Carrying a lower bound's operators from one molecule to another: 8 electrons in 6 orbitals of the singlet O[C]S

The singlet CH₂OS (SMILES O[C]S). Bond lengths in Å: O–H4 0.98. We keep 8 electrons in 6 localized RHF/cc-pVDZ orbitals, and freeze the other 24. Filled in the mean field: 1 = σ(O–H4), 2 = p(O), 3 = sp(C), 4 = p(S). Empty: 5 = p(C), 6 = σ*(O–H4).

Let a_p and b_p remove an up and a down electron from orbital p, and E_pq = a_p†a_q + b_p†b_q. Then H = Σ h_pq E_pq + ½ Σ (pq|rs) (E_pq E_rs − δ_qr E_ps) is defined by these rounded integrals, with h_pq = h_qp and (pq|rs) = (qp|rs) = (rs|pq). Any others are set to zero. That can drop small repulsion integrals. With that and the rounding, this H is only a model of the active space. Energies are in millihartree.
h11 = −3986, h22 = −3562, h33 = −2829, h44 = −2245, h55 = −2781, h66 = −2649, h13 = 87, h16 = −473, h24 = −46, h25 = 181, h45 = −250
(11|11) = 854, (11|22) = 614, (11|33) = 267, (11|44) = 208, (11|55) = 349, (11|66) = 703, (22|22) = 693, (22|33) = 332, (22|44) = 219, (22|55) = 423, (22|66) = 520, (33|33) = 646, (33|44) = 268, (33|55) = 514, (33|66) = 250, (44|44) = 445, (44|55) = 303, (44|66) = 199, (55|55) = 550, (55|66) = 313, (66|66) = 667
(12|12) = 50, (13|13) = 3, (15|15) = 10, (16|16) = 176, (23|23) = 7, (24|24) = 4, (25|25) = 79, (26|26) = 20, (34|34) = 5, (35|35) = 70, (36|36) = 9, (45|45) = 40, (56|56) = 5
(11|16) = 103, (11|24) = −14, (11|25) = −124, (11|36) = −31, (11|45) = 37, (22|13) = −14, (22|16) = 154, (22|24) = −11, (22|25) = −120, (22|36) = −9, (22|45) = 54, (33|13) = −10, (33|16) = 37, (33|24) = 20, (33|25) = 68, (33|36) = 48, (33|45) = 73, (44|13) = −2, (44|16) = 6, (44|25) = 29, (44|36) = 9, (44|45) = −44, (55|13) = −12, (55|16) = 61, (55|24) = 19, (55|25) = 48, (55|36) = 28, (55|45) = 74, (66|13) = 6, (66|16) = 24, (66|24) = −10, (66|25) = −97, (66|36) = −33, (66|45) = 29
(12|14) = −3, (12|15) = −21, (12|23) = −2, (12|26) = 25, (12|35) = 4, (12|46) = −2, (12|56) = −13, (13|16) = −14, (13|36) = −2, (13|45) = −3, (14|15) = 2, (14|26) = −2, (15|26) = −11, (15|35) = −4, (15|56) = 5, (16|24) = −7, (16|25) = −49, (16|36) = 8, (16|45) = 13, (23|26) = −2, (23|34) = 5, (23|35) = 20, (23|56) = 2, (24|25) = 15, (24|36) = 3, (24|45) = 8, (25|36) = 14, (25|45) = 9, (26|35) = 2, (26|56) = −9, (34|35) = 17, (35|56) = 6, (36|45) = 6

E₀ is the lowest energy of this finite-basis H for 8 electrons with total spin 0. ⟨H⟩ is linear in the moments γ_pq = ⟨E_pq⟩ and Γ(pq|rs) = ⟨E_pq E_rs⟩ − δ_qr γ_ps, the spin-free one- and two-electron reduced density matrices (RDMs). As H is real, we can take the state to be real, with γ_pq = γ_qp and Γ(pq|rs) = Γ(rs|pq) = Γ(qp|sr). Minimizing ⟨H⟩ over all values of the moments that meet a chosen set of necessary conditions is a semidefinite program, and gives a lower bound (the variational 2-RDM method, or bootstrap).

Our operators are the excitations E_pq, the triplet excitations M_pq = √6 b_p†a_q, the singlet pairs S_pq = b_q a_p + b_p a_q, the triplet pairs T_pq = √6 a_q a_p, the hole pairs S† and T†, and c_p = √2 a_p and c†. The square roots only clear fractions. Averaging a state over all directions of its spin leaves γ and Γ unchanged, so we always do so, for trial states too. Then γ and Γ determine the averages of our operators' products. Normal ordering gives
⟨E_pq†E_rs⟩ = δ_pr γ_qs + Γ(qp|rs)
⟨M_pq†M_rs⟩ = 3δ_pr γ_qs − Γ(qp|rs) − 2Γ(qs|rp)

The N-representability conditions that we impose are:
- Sum rules, two for the number of electrons and one for the total spin: Σ γ_pp = 8, Σ_r Γ(pq|rr) = 7γ_pq and Σ_r Γ(pr|rq) = −2γ_pq.
- Box bounds: 0 ≤ γ_pp ≤ 2, 0 ≤ Γ(pp|qq) ≤ 4, and any other γ is within ±1 and Γ within ±2.
- ⟨A†A⟩ ≥ 0 for each single operator A above.
- The square O†O has ⟨O†O⟩ ≥ 0 for every real combination O of the operators in a chosen basis, so that their moment matrix ⟨A†B⟩ is positive semidefinite. It has a block for each type of operator, and the constant 1 counts as type E. Complete blocks give the P (S, T), Q (S†, T†) and G (E, M) conditions.

This H is small enough to diagonalize, so we do that first. To make a trial state, we take the main kets of the exact lowest state, and optimize and round their amplitudes. This trial state, which we don't normalize, gives an upper bound. In its kets, pq creates the singlet pair a_p†b_q† + a_q†b_p†, and pp creates a_p†b_p†.
ψ = 200|11 22 33 44⟩ − 22|11 22 44 55⟩ − 17|22 33 44 66⟩ − 13|11 33 44 55⟩ − 7|11 22 33 55⟩ + 5|11 25 33 44⟩ + 4|16 25 33 44⟩ − 3|11 25 36 44⟩ + 2|11 24 33 55⟩ − 2|11 33 44 66⟩ − 2|12 33 44 56⟩ + 2|13 22 44 66⟩ − 2|16 22 33 45⟩ + 2|22 44 55 66⟩ − |11 22 36 44⟩ − |11 22 36 45⟩ − |16 33 44 55⟩ + |33 44 55 66⟩
Its energy is U ≈ −15146.642, and its correlation energy, counted from its first ket, is 35. The orbitals hold 1.98, 1.99, 1.98, 2.00, 0.04 and 0.02 electrons, each rounded separately. By the gap we mean U minus the lower bound, and by a gain or loss a rise or fall of the lower bound. We also solve with complete blocks beforehand, and use that bound and E₀ to judge our progress and decide when to stop.

We start from the 108 operators that come nearest to annihilating ψ, and add 4 by a quick search that, after each solve, takes the candidate with the highest estimated gain per operator. That gives this basis:
Block E: all but the constant, E11, E22, E33, E44, E51, E52, E53, E54, E62 and E64
Block M: all but M51, M52, M53, M54, M61, M63 and M64
Block S: S15, S16, S25, S26, S35, S36, S45, S46, S55, S56, S66
Block S†: all but S56† and S66†
Block T: all but T12, T13, T14, T23, T24 and T34
Block T†: all but T15†, T36† and T56†
Block c: c5, c6
Block c†: all but c5† and c6†
The bound is then −15189.2.

At each step we look for single operators or small groups that would rule out the current minimizer, and shortlist them, mainly by cheap estimates that use ψ. We try each candidate by solving again, and keep the one that raises the bound most per operator. Those that we show or work through are picked afterwards: the winner, and a sample that favours large gains and violations. Choices are made before rounding, and ties or very near ties are broken arbitrarily. Gains, losses and computed bounds follow from the rounded gaps, so a very small gain or loss shows as zero. Moments, matrix entries, weights and other diagnostics are each rounded from unrounded values, so they can disagree in the last digits, or show as zero when small. Numbers are computed in floating point unless they are called proved. Proved bounds are rounded outwards, and the windows between them come from the printed numbers, as do percentages. By the minimizer we mean the optimal moments, taken near their analytic centre if they aren't unique.

The dual solution is a certificate: it writes ⟨H⟩ as the bound plus nonnegative terms, such as weighted squares. A term's slack is its value in ψ, so the slacks add up to the gap and show where the bound, or ψ, falls short. In a tight certificate, an operator's square can therefore have a large weight only if the operator nearly annihilates ψ. A certificate's split into squares isn't unique, so squares that we quote in different places can come from different splits. If a square averages to −v at the minimizer, forcing it up to zero should raise the bound by about kv²/2, where k is its stiffness. A new operator often gains more than that, since it allows other squares too. One extra solve gives the stiffness of every square: 1/k = gᵀ(∇²Φ)⁻¹g, where g is the gradient of that average with respect to the independent moments, and Φ = −μ Σ log det is the interior-point solver's barrier, summed over the blocks and scalar inequalities, at the central path's point with μ = gap/200.

Step 1. The gap is 42.6. We try 29 candidates, and show 6.
Slack in each block or other part of the certificate, leaving out any that rounds to zero: E 22.6, M 9.8, S 1.1, S† 8.0, T† 1.1.
Terms with most slack, taking at most one from each block: the square of E16 − 0.35 E25 + 0.24 E61 − 0.14 E42 + … with weight 356 has 17; the square of M15 − 0.31 M26 − 0.18 M35 + 0.18 M12 + … with weight 69 has 6.
add | lowest eigenvector of the enlarged matrix | eigenvalue −v | eigenvector's square in ψ | k | kv²/2 | gain
E52 | 0.7 E25 − 0.6 E16 + 0.3 E36 + 0.2 E52 + … | −0.068 | 0.049 | 1900 | 4.4 | 7.7
M52 | 0.8 M36 + 0.4 M25 − 0.3 M16 − 0.2 M52 + … | −0.28 | 0.23 | 10 | 0.4 | 3.0
S12 | 0.8 S56 − 0.4 S26 + 0.2 S35 − 0.2 S12 + … | −0.027 | 0.057 | 180 | 0.1 | 0.2
S23 | S56 + 0.3 S23 − 0.03 S15 + … | −0.10 | 0.15 | 16 | 0.1 | 0.2
S56† | 0.8 S23† − 0.5 S12† + 0.3 S56† + 0.08 S34† + … | −0.23 | 0.16 | 12 | 0.3 | 3.1
S66† | 0.8 S11† + 0.4 S33† + 0.3 S22† + 0.2 S66† + … | −0.19 | 0.092 | 140 | 2.5 | 13.7
We keep S66†, which puts a singlet pair into σ*(O–H4). To see why S11† and S66† go together, note that S11†|22 33 44 66⟩ = S66†|11 22 33 44⟩. These kets have amplitudes −17 and 200 in ψ, so they cancel in S11† + 0.085 S66†. Its square averages to 0.00008 in ψ, against 0.029 for S11† alone. The new certificate has S66† in the square of S11† + 0.2 S13† + 0.14 S66† + 0.12 S22† + …, with weight 211, and its cross terms with S66† supply 115 of the coefficient 176 of Γ(16|16) in ⟨H⟩.

Step 2. The gap is 28.92. We try 28 candidates.
Terms with most slack: the square of E25 − 0.72 E16 + 0.28 E55 + 0.25 E42 + … with weight 129 has 8; the square of M15 + 0.29 M12 − 0.18 M35 − 0.14 M65 + … with weight 89 has 5.
As a check, we then solve for each operator not yet in block E, with these gains: the constant → 0.80; E11 → 0.91; E22 → 0.99; E33 → 0.57; E44 → 0.72; E51 → 0.12; E52 → 7.75; E53 → 0.05; E54 → 1.09; E62 → 0.03; E64 → 0.00.
And for each not yet in block M: M51 → 0.79; M52 → 1.55; M53 → 0.45; M54 → 0.05; M61 → 0.87; M63 → 0.04; M64 → 0.00.
And for each not yet in block S: S11 → 1.51; S12 → 0.18; S13 → 0.00; S14 → 0.00; S22 → 0.00; S23 → 0.00; S24 → 0.00; S33 → 0.00; S34 → 0.00; S44 → 0.00.
And for each not yet in block S†: S56† → 2.10.
And for each not yet in block T†: T15† → 1.13; T36† → 0.00; T56† → 0.03.
The best of these is also the best of our candidates. We keep E52, which moves an electron from p(O) to p(C). Note that E25|11 33 44 55⟩ = E52|11 22 33 44⟩. These kets have amplitudes −13 and 200 in ψ, so they cancel in E25 + 0.065 E52. Its square averages to 0.0094 in ψ, against 0.018 for E25 alone. The new certificate has E52 in the square of E16 − 0.95 E25 − 0.3 E42 − 0.14 E52 + …, with weight 108, and its cross terms with E52 supply −29 of the coefficient −98 of Γ(16|25) in ⟨H⟩.

In tables, O combines the new operators, and perhaps some already in the basis, so that its square has a negative average at the minimizer.

Steps 3 to 5, showing only what we keep:
step | gap | add | O | ⟨O†O⟩ | in ψ | gain
3 | 21.17 | S56† | S12† − 0.3 S56† | −0.16 | 0.13 | 6.58
4 | 14.59 | E11, E33 | E66 − 0.9 E55 + 0.6 E11 − 0.6 E33 | −0.064 | 0.030 | 5.98
5 | 8.61 | E54 | E16 + E45 + 0.2 E61 + 0.1 E54 | −0.025 | 0.027 | 2.05

With 6 operators added, the gap is 6.56. We stop here, and accept this gap against the 2.260 that complete blocks would leave. We try removing each operator in turn, and drop 48 that add little. We keep these, with a gap of 7.08:
Complete blocks: S†
Block E: all but the constant, E12, E14, E22, E24, E42, E44, E51, E53, E62 and E64
Block M: M11, M13, M16, M21, M22, M25, M26, M31, M33, M36, M41, M46, M56, M66
Block T†: all but T13†, T15†, T23†, T34†, T36† and T56†

The sum-of-squares certificate for the conditions that we chose, rounded to rational numbers and verified in exact arithmetic, proves E₀ ≥ −15153.72. These are some of its main squares:
weight | operator | slack
423 | E16 − 0.15 E25 + 0.12 E45 + 0.1 E61 + … | 0.6
222 | S11† + 0.1 S66† + 0.1 S13† − 0.06 S25† + … | 0.2
146 | E25 − 0.49 E66 − 0.47 E11 + 0.46 E55 + … | 1.0
143 | S33† − 0.16 S13† + 0.12 S55† + 0.09 S25† + … | 0.1
Note that E16|22 33 44 66⟩ = E61|11 22 33 44⟩. These kets have amplitudes −17 and 200 in ψ, so they cancel in E16 + 0.085 E61. Its square averages to 0.0060 in ψ, against 0.020 for E16 alone.
Since S11† puts an electron into the nearly full σ(O–H4), it nearly annihilates ψ, and its square averages to only 0.029 there.
The sum E11 + E66 counts the electrons in σ(O–H4) and σ*(O–H4) together, and that number fluctuates much less than its parts: its variance is 0.0016 in ψ, against 0.033 for E66 alone.

With the trial state, we have proved −15153.72 ≤ E₀ ≤ −15146.64, a window of 7.08, or 20% of ψ's correlation energy. Our earlier diagonalization gave E₀ ≈ −15147.12, so the lower bound is off by 6.60 and the upper by 0.48.

The next molecule: Dihydroxycarbene (CH₂O₂, SMILES O[C]O, with its heavy atoms numbered from the left). Bond lengths in Å: O1–C 1.29. We keep 8 electrons in 6 localized RHF/6-31G* orbitals, and freeze the other 16. Filled in the mean field: 1 = σ(O1–C), 2 = p(O1), 3 = sp(C), 4 = p(O3). Empty: 5 = p(C), 6 = σ*(O1–C). We choose molecules whose active orbitals, when localized, have the same pattern of σ and π bonds, if any. We number each one's orbitals to match the last as well as we can, by their integrals and mean-field density, and carry each operator over by those numbers. H now has these integrals:
h11 = −4802, h22 = −3734, h33 = −3268, h44 = −3083, h55 = −3244, h66 = −3300, h13 = −118, h16 = −112, h24 = −69, h25 = 35, h36 = 122, h45 = −182
(11|11) = 906, (11|22) = 671, (11|33) = 430, (11|44) = 308, (11|55) = 504, (11|66) = 733, (22|22) = 706, (22|33) = 332, (22|44) = 257, (22|55) = 414, (22|66) = 562, (33|33) = 651, (33|44) = 332, (33|55) = 522, (33|66) = 491, (44|44) = 706, (44|55) = 414, (44|66) = 343, (55|55) = 566, (55|66) = 534, (66|66) = 684
(12|12) = 77, (13|13) = 13, (15|15) = 18, (16|16) = 168, (23|23) = 7, (24|24) = 4, (25|25) = 70, (26|26) = 27, (34|34) = 7, (35|35) = 71, (36|36) = 40, (45|45) = 70, (46|46) = 4, (56|56) = 37
(11|16) = 102, (11|24) = 4, (11|25) = −52, (11|36) = −57, (11|45) = 59, (22|13) = −5, (22|16) = 135, (22|24) = −10, (22|25) = −115, (22|36) = −45, (22|45) = 44, (33|13) = 17, (33|16) = −81, (33|24) = 18, (33|25) = 64, (33|36) = 18, (33|45) = 64, (44|13) = −6, (44|16) = −45, (44|24) = −10, (44|25) = 44, (44|36) = 20, (44|45) = −115, (55|13) = 12, (55|16) = −62, (55|24) = 16, (55|25) = 50, (55|36) = −6, (55|45) = 50, (66|13) = 4, (66|16) = 21, (66|24) = 9, (66|25) = −12, (66|36) = −28, (66|45) = 60
(12|14) = 3, (12|23) = 3, (12|26) = 25, (12|34) = 5, (12|35) = 21, (12|46) = −8, (12|56) = −35, (13|16) = −17, (13|24) = 2, (13|25) = 10, (13|36) = −15, (13|45) = 4, (14|15) = 4, (14|23) = 2, (14|26) = −3, (14|35) = 4, (14|46) = −2, (14|56) = −6, (15|23) = 7, (15|26) = −17, (15|34) = 4, (15|35) = 16, (15|46) = −5, (15|56) = −17, (16|24) = −15, (16|25) = −83, (16|36) = −14, (16|45) = −11, (23|26) = −6, (23|34) = 5, (23|35) = 19, (23|46) = −2, (23|56) = −8, (24|25) = 12, (24|45) = 12, (25|36) = 9, (25|45) = 6, (26|34) = −2, (26|35) = −8, (26|46) = 2, (26|56) = 2, (34|35) = 19, (34|56) = −5, (35|46) = −5, (35|56) = −24, (36|45) = −4, (46|56) = 9

As before, we first diagonalize H, solve with complete blocks, and make a trial state:
ψ = 200|11 22 33 44⟩ − 20|11 22 44 55⟩ − 12|22 33 44 66⟩ − 10|11 33 44 55⟩ − 9|11 22 33 55⟩ + 6|11 25 33 44⟩ + 6|16 25 33 44⟩ − 4|11 22 44 66⟩ − 3|11 33 44 66⟩ − 2|11 25 36 44⟩ − 2|12 33 44 56⟩ − 2|13 22 44 66⟩ − 2|16 33 44 55⟩ − |11 22 34 56⟩ + |11 26 35 44⟩ − |14 22 33 56⟩ − |22 33 44 55⟩ + |22 44 55 66⟩ + |25 33 44 66⟩
Its energy is U ≈ −17737.997, and its correlation energy, counted from its first ket, is 37. The orbitals hold 1.99, 1.99, 1.98, 2.00, 0.04 and 0.01 electrons, each rounded separately.

With the same 70 operators, the bound is −17745.76 and the gap is 7.76. This is what removing some of them would lose, for the last H and for this one:
operator | loss before | loss now
E13 | 0.53 | 0.20
E31 | 0.16 | 0.11
M21 | 0.30 | 0.58
M33 | 0.15 | 0.31
S16† | 116.0 | 152.2
S23† | 21.42 | 39.1
S44† | 51.5 | 111.3
T45† | 2.90 | 1.64

Step 1. The gap is 7.76. We try 31 candidates, and show 9.
Terms with most slack: the square of S33† + 0.94 S11† + 0.73 S22† + 0.5 S44† + … with weight 73 has 1.1; the square of M56 − 0.59 M21 + 0.07 M26 + … with weight 53 has 1.0; the square of E16 − 0.51 E25 − 0.28 E36 + 0.22 E11 + … with weight 362 has 0.9.
(a) The minimizer has Γ(13|66) = −0.002 (0.005 in ψ; coefficient 8 in ⟨H⟩, counting every term with this moment) and Γ(16|16) = −0.142 (−0.117 in ψ; coefficient 168 in ⟨H⟩). For A = M16, B = M36 and C = M61,
⟨A†A⟩ = 3γ66 − 2Γ(11|66) − Γ(16|61) = 0.027
⟨A†B⟩ = −2Γ(13|66) − Γ(16|63) = 0.011, ⟨B†B⟩ = 3γ66 − 2Γ(33|66) − Γ(36|63) = 0.009
⟨A†C⟩ = −3Γ(16|16) = 0.43, ⟨B†C⟩ = −3Γ(16|36) = −0.05, ⟨C†C⟩ = 3γ11 − 2Γ(11|66) − Γ(16|61) = 5.92
So O = A − 0.7B − 0.1C has ⟨O†O⟩ = −0.018, against 0.011 in ψ.
Adding M61 would give the enlarged matrix the lowest eigenvalue −0.014, whose eigenvector's square has stiffness 4300, which suggests a gain of 0.42. It gains 0.54.
(b) The minimizer has Γ(15|51) = −0.051 (−0.035 in ψ; coefficient 18 in ⟨H⟩). For A = E15 and B = E12,
⟨A†A⟩ = γ55 + Γ(15|51) = 0.0024
⟨A†B⟩ = γ25 + Γ(12|51) = −0.0087, ⟨B†B⟩ = γ22 + Γ(12|21) = 0.015
So O = A + 0.5B has ⟨O†O⟩ = −0.0026, against 0.0027 in ψ.
Adding E12 would give eigenvalue −0.0078 and stiffness 8600, so we expect 0.26. It gains 0.46.
(c) The minimizer has Γ(26|35) = 0.16 (0.04 in ψ; coefficient −16 in ⟨H⟩), γ33 = 1.97, γ55 = 0.053, γ66 = 0.020, Γ(26|53) = 0.001, Γ(26|62) = −0.017, Γ(35|35) = −0.21 and Γ(35|53) = −0.023. For O = E26 − 0.6 E35 − 0.1 E53,
⟨O†O⟩ = [γ66 + Γ(26|62)] + 0.36[γ55 + Γ(35|53)] + 0.01[γ33 + Γ(35|53)] − 1.2Γ(26|53) − 0.2Γ(26|35) + 0.12Γ(35|35) = 0.003 + 0.011 + 0.019 − 0.001 − 0.032 − 0.025 = −0.025, against 0.0033 in ψ.
Adding E53 would give eigenvalue −0.025 and stiffness 1500, so we expect 0.47. It gains 0.90.
Gains from other candidates: E24 → 0.06; M23 → 0.05; M51 → 0.08; M52 → 0.57; M52 and M63 → 1.24; T23† → 0.69.
We keep E53, which moves an electron from sp(C) to p(C).

Step 2. The gap is 6.86. We try 30 candidates, and show 6.
The off-diagonal moments that lower the minimizer's energy most, relative to ψ, are γ36 = −0.021 (−0.001 in ψ; coefficient 244 in ⟨H⟩), Γ(22|25) = 0.076 (0.058 in ψ; coefficient −230 in ⟨H⟩) and Γ(11|25) = 0.15 (0.11 in ψ; coefficient −104 in ⟨H⟩).
add | eigenvector | −v | in ψ | k | kv²/2 | gain
E12 | 0.6 E12 + 0.6 E15 + 0.3 E32 − 0.2 E23 + … | −0.0072 | 0.0047 | 12000 | 0.31 | 0.46
E44 | 0.5 E11 + 0.4 E16 − 0.4 E44 − 0.4 E36 + … | −0.0048 | 0.0023 | 19000 | 0.22 | 0.62
E62 | 0.7 E26 + 0.5 E15 − 0.5 E35 + 0.05 E62 + … | −0.0040 | 0.0021 | 8600 | 0.07 | 0.15
M52 | 0.7 M36 − 0.6 M25 − 0.3 M33 + 0.04 M52 + … | −0.0054 | 0.0058 | 7600 | 0.11 | 0.26
M61 | 0.8 M16 − 0.6 M36 + 0.1 M25 − 0.06 M61 + … | −0.014 | 0.0033 | 3600 | 0.35 | 0.47
T15† | 0.7 T35† + 0.6 T15† − 0.2 T12† − 0.2 T26† + … | −0.015 | 0.0045 | 2100 | 0.24 | 0.54
We keep E44, which counts the electrons in p(O3). Note that E11|11 22 33 44⟩ = E44|11 22 33 44⟩. So this ket of ψ is annihilated by E11 − E44. Its square averages to 0.028 in ψ, against 4.0 for E11 alone. The new certificate has E44 in the square of E16 + 0.61 E11 − 0.6 E25 − 0.3 E44 + …, with weight 166.

Step 3. The gap is 6.24. We try 30 candidates, and show 6.
add | eigenvector | −v | in ψ | k | kv²/2 | gain
1 | 0.6 E16 − 0.4 E36 − 0.2 E66 + 0.6 + … | −0.0011 | 0.0014 | 230000 | 0.14 | 0.59
E22 | 0.7 E16 − 0.5 E36 + 0.3 E22 − 0.2 E11 + … | −0.0039 | 0.0032 | 19000 | 0.14 | 0.59
E62 | 0.7 E26 + 0.5 E15 − 0.4 E35 + 0.05 E62 + … | −0.0037 | 0.0020 | 8000 | 0.05 | 0.16
M32 | 0.9 M56 − 0.5 M21 − 0.1 M32 + 0.08 M46 + … | −0.0012 | 0.012 | 21000 | 0.02 | 0.04
M61 | 0.8 M16 − 0.5 M36 + 0.1 M25 − 0.06 M61 + … | −0.011 | 0.0028 | 4400 | 0.27 | 0.47
S11, S33, S66 | S66 + 0.07 S11 + 0.05 S33 | −0.016 | 0.0055 | 2800 | 0.36 | 0.53
We keep the constant.

Step 4. The gap is 5.65. We try 29 candidates.
Terms with most slack: the square of S33† + 0.65 S11† + 0.65 S22† + 0.38 S13† + … with weight 96 has 1.0; the square of E56 − 0.81 E21 − 0.36 E15 − 0.36 E35 + … with weight 62 has 0.6.
As a check, we then solve for each operator not yet in block E, with these gains: E12 → 0.21; E14 → 0.00; E22 → 0.00; E24 → 0.02; E42 → 0.05; E51 → 0.29; E62 → 0.20; E64 → 0.07.
And for each not yet in block M: M12 → 0.07; M14 → 0.00; M15 → 0.00; M23 → 0.01; M24 → 0.00; M32 → 0.03; M34 → 0.00; M35 → 0.03; M42 → 0.00; M43 → 0.01; M44 → 0.04; M45 → 0.00; M51 → 0.22; M52 → 0.21; M53 → 0.01; M54 → 0.00; M55 → 0.04; M61 → 0.51; M62 → 0.00; M63 → 0.51; M64 → 0.00; M65 → 0.06.
And for each not yet in block T†: T13† → 0.05; T15† → 0.28; T23† → 0.25; T34† → 0.02; T36† → 0.18; T56† → 0.07.
The best of these is also the best of our candidates. We keep M63, which moves an electron from sp(C) to σ*(O1–C) and flips its spin. Note that M36|11 22 44 66⟩ = −M63|11 22 33 44⟩. These kets have amplitudes −4 and 200 in ψ, so they cancel in M36 − 0.02 M63. Its square averages to 0.0010 in ψ, against 0.0034 for M36 alone. The new certificate has M63 in the square of M36 − 0.67 M11 − 0.53 M66 − 0.05 M63 + …, with weight 37, and its cross terms with M63 supply 11 of the coefficient 40 of Γ(36|36) in ⟨H⟩.

Step 5. The gap is 5.14. We try 30 candidates, and show 10.
(a) The minimizer has Γ(16|16) = −0.135 (−0.117 in ψ; coefficient 168 in ⟨H⟩) and Γ(13|66) = 0.0020 (0.0046 in ψ; coefficient 8 in ⟨H⟩). For A = M16, B = M36, C = M61 and D = M63,
⟨A†A⟩ = 3γ66 − 2Γ(11|66) − Γ(16|61) = 0.0245
⟨A†B⟩ = −2Γ(13|66) − Γ(16|63) = 0.0021, ⟨B†B⟩ = 3γ66 − 2Γ(33|66) − Γ(36|63) = 0.011
⟨A†C⟩ = −3Γ(16|16) = 0.406, ⟨B†C⟩ = −3Γ(16|36) = −0.05, ⟨C†C⟩ = 3γ11 − 2Γ(11|66) − Γ(16|61) = 5.93
⟨A†D⟩ = −3Γ(16|36) = −0.05, ⟨B†D⟩ = −3Γ(36|36) = 0.22, ⟨C†D⟩ = 3γ13 − 2Γ(13|66) − Γ(16|63) = 0.02, ⟨D†D⟩ = 3γ33 − 2Γ(33|66) − Γ(36|63) = 5.88
So O = A − 0.7B − 0.07C + 0.03D has ⟨O†O⟩ = −0.013, against 0.0014 in ψ.
Adding M61 would give eigenvalue −0.011 and stiffness 6000, so we expect 0.36. It gains 0.42.
(b) The minimizer has Γ(55|66) = 0.021 (0.007 in ψ) and Γ(56|56) = −0.009 (0.006 in ψ; coefficient 37 in ⟨H⟩). For A = M56, B = M21 and C = M65,
⟨A†A⟩ = 3γ66 − 2Γ(55|66) − Γ(56|65) = 0.012
⟨A†B⟩ = −Γ(12|56) − 2Γ(16|52) = 0.021, ⟨B†B⟩ = 3γ11 − 2Γ(11|22) − Γ(12|21) = 0.039
⟨A†C⟩ = −3Γ(56|56) = 0.028, ⟨B†C⟩ = −Γ(12|65) − 2Γ(15|62) = −0.001, ⟨C†C⟩ = 3γ55 − 2Γ(55|66) − Γ(56|65) = 0.09
So O = A − 0.5B − 0.3C has ⟨O†O⟩ = −0.0083, against 0.038 in ψ.
Adding M65 would give eigenvalue −0.0085 and stiffness 920, so we expect 0.03. It gains 0.10.
Gains from other candidates: E51 → 0.21; E62 → 0.18; E64 → 0.07; M35 → 0.05; M52 → 0.18; S33, S55 and S66 → 0.12; T13† → 0.04; T34† → 0.01.
We keep M61, which moves an electron from σ(O1–C) to σ*(O1–C) and flips its spin.

With 5 operators added, the gap is 4.72. We stop here, and accept this gap against the 1.660 that complete blocks would leave. We try removing each operator in turn, and drop 12 that add little. We keep these, with a gap of 4.96:
Block E: all but E12, E14, E22, E24, E42, E51, E62 and E64
Block M: M11, M13, M16, M21, M22, M33, M36, M56, M61, M63, M66
Block S†: all but S36†
Block T†: T16†, T24†, T25†

The sum-of-squares certificate for the conditions that we chose, rounded to rational numbers and verified in exact arithmetic, proves E₀ ≥ −17742.96. These are some of its main squares:
weight | operator | slack
606 | E16 − 0.26 E33 − 0.24 E55 + 0.98 + … | 0.3
308 | S44† − 0.27 S45† + 0.05 S55† + … | 0.05
176 | S11† + 0.14 S13† + 0.11 S22† + 0.1 S16† + … | 0.2
153 | E25 + 0.21 E36 + 0.2 E55 − 0.49 + … | 0.2

With the trial state, we have proved −17742.96 ≤ E₀ ≤ −17737.99, a window of 4.97, or 13% of ψ's correlation energy. Our earlier diagonalization gave E₀ ≈ −17738.45, so the lower bound is off by 4.51 and the upper by 0.46.

Here is a summary, with the gap that each H has if we give it the final basis, or complete blocks:
molecule | gap at first | added | dropped | kept | gap then | with the final basis | with complete blocks
1 | 42.6 | 6 | 48 | 70 | 7.08 | 6.23 | 2.260
2 | 7.76 | 5 | 12 | 63 | 4.96 | 4.96 | 1.660